Is there a gap in the truncated ν = 1/3 Haldane pseudopotential on a thin cylinder?

Spinless fermions fill an infinite row of Landau orbitals, at any filling, with H = Σ(nᵢnᵢ₊₂ + κqᵢ†qᵢ), qᵢ = cᵢ₊₁cᵢ₊₂ − λcᵢcᵢ₊₃, κ = 1/2 and λ = 2. Each nᵢnᵢ₊₂ is shared equally by the two four-site terms that contain it. In occupation numbers H = Σhᵢ, where hᵢ acts on 4 consecutive sites as (5/2)P₁ + (1/2)P₂ + P₃ + (5/2)P₄ + (7/2)P₅, with orthogonal projectors on
P₁: |0110⟩ − 2|1001⟩
P₂: the span of |0101⟩, |1010⟩
P₃: the span of |0111⟩, |1110⟩
P₄: the span of |1011⟩, |1101⟩
P₅: |1111⟩
Bound Δ, the infimum of the positive spectrum over all finite defects and domain walls between zero-energy states.

All bounds are rounded outwards (lower ones down, upper ones up).

The moves conserve the count N(1). Up to period 3, the repeating pattern on which no term acts is 0.

Upper bounds. H maps a finite defect in such patterns only to other shapes and positions of it, and any positive level among these is at least Δ. A search of hundreds of defects for low levels gave these examples:
- …000 100011 000…, …000 1001001 000… and …000 110001 000… form a closed class, which stays in place. On it 2H = [[1,−2,0], [−2,8,−2], [0,−2,1]]. Here there is 1 zero mode, and the next level is 1/2.
- …000 11000011 000…, …000 100100011 000…, …000 110001001 000…, …000 1001001001 000… and …000 1000110001 000… form a closed class, which stays in place. On it 2H = [[2,−2,−2,0,0], [−2,5,0,−2,0], [−2,0,5,−2,0], [0,−2,−2,12,−2], [0,0,0,−2,1]]. Here there is 1 zero mode, and the next level is at most 0.3680, a root of 4x³ − 40x² + 93x − 29.
- …000 11000100011 000… belongs to a closed class of 8 shapes, which stays in place. Here there is 1 zero mode, and the next level is at most 0.3059, a root of 4x³ − 32x² + 65x − 17.

On 5 sites, h₁+h₂ splits the strings on which it acts into connected classes:
00101 (and 1 more with this spectrum): 1/2
00110 01001 (and 1 more with this spectrum): [[1,−2], [−2,4]]/2, eigenvalues 0, 5/2
00111 (and 3 more with this spectrum): 1
01011 (and 1 more with this spectrum): 3
01101 10011 (and 1 more with this spectrum): [[3,−1], [−1,2]], characteristic polynomial x² − 5x + 5, eigenvalues (5 − √5)/2, (5 + √5)/2
01110: 2
01111 (and 1 more with this spectrum): 9/2
10111 (and 1 more with this spectrum): 7/2
11011: 5
11111: 7

On 7 sites, h₁+h₂+h₃+h₄ has these lowest classes:
0000101 (and 3 more with this spectrum): 1/2
0000111 (and 6 more with this spectrum): 1
0001101 0010011 (and 1 more with this spectrum): [[3,−1], [−1,2]], characteristic polynomial x² − 5x + 5, eigenvalues (5 − √5)/2, (5 + √5)/2
0001110 (and 4 more with this spectrum): 2
0010101 (and 1 more with this spectrum): 3/2
0010110 0011001 0100101 (and 1 more with this spectrum): [[7,−2,0], [−2,5,−2], [0,−2,5]]/2, characteristic polynomial 8x³ − 68x² + 174x − 127, eigenvalues 1.25, 2.95, 4.30
0011010 0100110 0101001 (and 1 more with this spectrum): [[7,−2,0], [−2,5,−2], [0,−2,6]]/2, characteristic polynomial 4x³ − 36x² + 99x − 79, eigenvalues 1.40, 3.23, 4.37
0101101 0110011 1001011 (and 1 more with this spectrum): [[12,−2,0], [−2,5,−2], [0,−2,10]]/2, characteristic polynomial 2x³ − 27x² + 111x − 128, eigenvalues 1.93, 5.25, 6.33
0110001 1000110 1001001: [[1,0,−2], [0,1,−2], [−2,−2,8]]/2, eigenvalues 0, 1/2, 9/2
0110101 1001101 1010011 (and 1 more with this spectrum): [[8,−2,0], [−2,10,−2], [0,−2,5]]/2, characteristic polynomial 2x³ − 23x² + 81x − 87, eigenvalues 2.08, 3.58, 5.84

Lower bounds. Let εₘ be the least nonzero level of m consecutive terms with open ends. Terms more than 3 apart commute, so their products are ≥ 0, and ‖h‖ ≤ 7/2. Squaring the block and adding its translates, as Knabe did, then gives Δ ≥ (mεₘ − 3² × 7/2)/(m − 3), which no length below makes positive. A semidefinite program also looks for a γ for which H² − γH splits into positive m-term pieces and positive distant products, so Δ ≥ γ.
m | largest matrix | εₘ ≥ | in the class of | unknowns in the program | γ | seconds
4 | 3 | 1/2 | 0000101 | 58 | fails (≈ −1.5) | 0.07
5 | 6 | 0.2087 | 01100011 | 138 | fails (≈ −1.5) | 0.1
6 | 6 | 0.2087 | 001100011 | 327 | fails (≈ −1.5) | 0.2
7 | 10 | 0.2087 | 0001100011 | 760 | fails (≈ −0.093) | 0.7
8 | 10 | 0.2087 | 00001100011 | 1756 | fails (≈ −0.093) | 2
9 | 20 | 0.2087 | 000001100011 | 4051 | fails (≈ −0.093) | 15

So Δ ≤ 0.3059, and none of these lower bounds is positive.